Quantum bond vibrations in biphenylene, C₁₂H₈

In a Su–Schrieffer–Heeger model without Coulomb terms, 12 π electrons in all, each of spin ½, move on 12 carbon atoms, bonded along 1–2–3–4–5–6–1, 4–12–7–8–9–10–11–12, 5–7. The one-electron matrix h has −t on each of the 14 bonds, and each t is the coordinate of its own untruncated oscillator, with the potential (t − 1)²/κ and the quantum ω. In units of an unstrained bond's hopping, κ = 0.6 and ω = 0.05. Enclose the ground energy E, counted from the free oscillators' zero-point energy.

Bounds are rounded outwards (lower ones down, upper ones up), and both terms of a bond's energy are rounded so as to lower it. The tables' gaps come from the printed numbers.

At t = 1, det(x + h) = (x³ + x² − 2x − 1)(x³ − x² − 2x + 1)(x³ + 3x² − 3)(x³ − 3x² + 3). The occupied Hückel levels are −2.532, −1.802, −1.347, −1.247, −0.879, −0.445, which before rounding give −16.505. A Lewis structure that doubles 1–6, 2–3, 4–12, 5–7, 8–9, 10–11, at t = 1.6, gives E ≤ −6·2.6 = −15.6.

At any geometry the electrons' energy is at least −tr|X|, with X = h − μ, and tr|X| ≤ tr(A + XA⁻¹X)/2 for every matrix A > 0. That is quadratic in the t's, so H lies above a set of softened harmonic oscillators. For μ = 0 and a diagonal A, each atom adds −A/2. A bond gains −ct², with c the mean of 1/A on its two atoms, and its ground energy is −c/(1 − κc) + (ω/2)(√(1 − κc) − 1).
A = 2.1, as in McClelland's bound, gives E ≥ −12·1.05 − 14(0.6667 + 0.0039) = −21.9884. Better, take A = 2 on the eight atoms with two bonds and 2.4 on the four atoms with three bonds:
six bonds of type 2–2: c = 1/2, 1 − κc = 7/10, energy −0.7143 − 0.0041
four bonds of type 2–3: c = 11/24, 1 − κc = 29/40, energy −0.6322 − 0.0038
four bonds of type 3–3: c = 5/12, 1 − κc = 3/4, energy −0.5556 − 0.0034
So E ≥ −(8·2 + 4·2.4)/2 − 6·0.7184 − 4·0.636 − 4·0.559 = −21.8904.

From above, relaxing the bonds to t = 1 + κp, with p the bond order, moves the levels to −3.33, −2.54, −1.81, −1.67, −1.24, −0.77, at an elastic cost of 3.123. From the unrounded levels, that determinant gives E ≤ −19.610, and mixing in states with one phonon and one electron–hole pair gives E ≤ −19.630 (20 ms). The unrounded levels' HOMO–LUMO gap goes from 0.890 to 1.535. The tables give upper minus lower bound relative to the upper bound's gain over Hückel, here 3.125. The choice A = |X|, with μ at the Fermi level, makes the inequality exact at one geometry. At the relaxed one its diagonal is 1.84, 1.84, 1.83, 2.01, 2.01, 1.83, 2.01, 1.83, 1.84, 1.84, 1.83, 2.01. The first two rows are worked above, and each later bound is a separate certificate with a full matrix A.
A | E ≥ | gap
a number | −21.9884 | 75%
by number of bonds | −21.8904 | 72%
|X| with every t ≈ 1.35 | −19.893 | 8.4%
|X| at the relaxed geometry | −19.690 | 1.9%
optimized (5 ms) | −19.689 | 1.9%

At the relaxed geometry the comparison potential touches the true one and is convex, so for classical nuclei that geometry is the global minimum (to 10⁻⁶ in energy). The optimized A leaves frequencies of 0.65, 0.72, 0.72, 0.72, 0.74, 0.77, 0.78, 0.78, 0.78, 0.82, 0.83, 0.84, 0.84, 0.88 times ω. Against the determinant it loses 0.079, 0.42% of that in the potential's minimum and 99.58% in zero-point energy, while the phonon admixture gains 0.020. Uncertified:
bonds | Hückel p | relaxed t | mean t in the lower bound
1–2, 9–10 | 0.69 | 1.42 | 1.42
1–6, 2–3, 8–9, 10–11 | 0.62 | 1.37 | 1.37
3–4, 5–6, 7–8, 11–12 | 0.68 | 1.42 | 1.42
4–5, 7–12 | 0.56 | 1.35 | 1.34
4–12, 5–7 | 0.26 | 1.13 | 1.13

one change | range of relaxed t | E ≥, relaxed A | E ≥, optimized A | E ≤ | gap
ω = 0.03 | as above | −19.658 | −19.658 | −19.622 | 1.2%
ω = 0.3 | as above | −20.086 | −20.074 | −19.718 | 11%
ω = 0.5 | as above | −20.402 | −20.371 | −19.778 | 18%
ω = 1 | as above | −21.194 | −21.079 | −19.898 | 35%
κ = 0.1 | 1.03 to 1.07 | −17.037 | −17.037 | −17.024 | 2.5%
κ = 0.2 | 1.05 to 1.14 | −17.568 | −17.567 | −17.544 | 2.2%
κ = 0.3 | 1.07 to 1.21 | −18.098 | −18.098 | −18.064 | 2.2%
κ = 1.2 | 1.22 to 1.86 | −22.878 | −22.877 | −22.777 | 1.6%
κ = 1.5 | 1.26 to 2.08 | −24.475 | −24.474 | −24.358 | 1.5%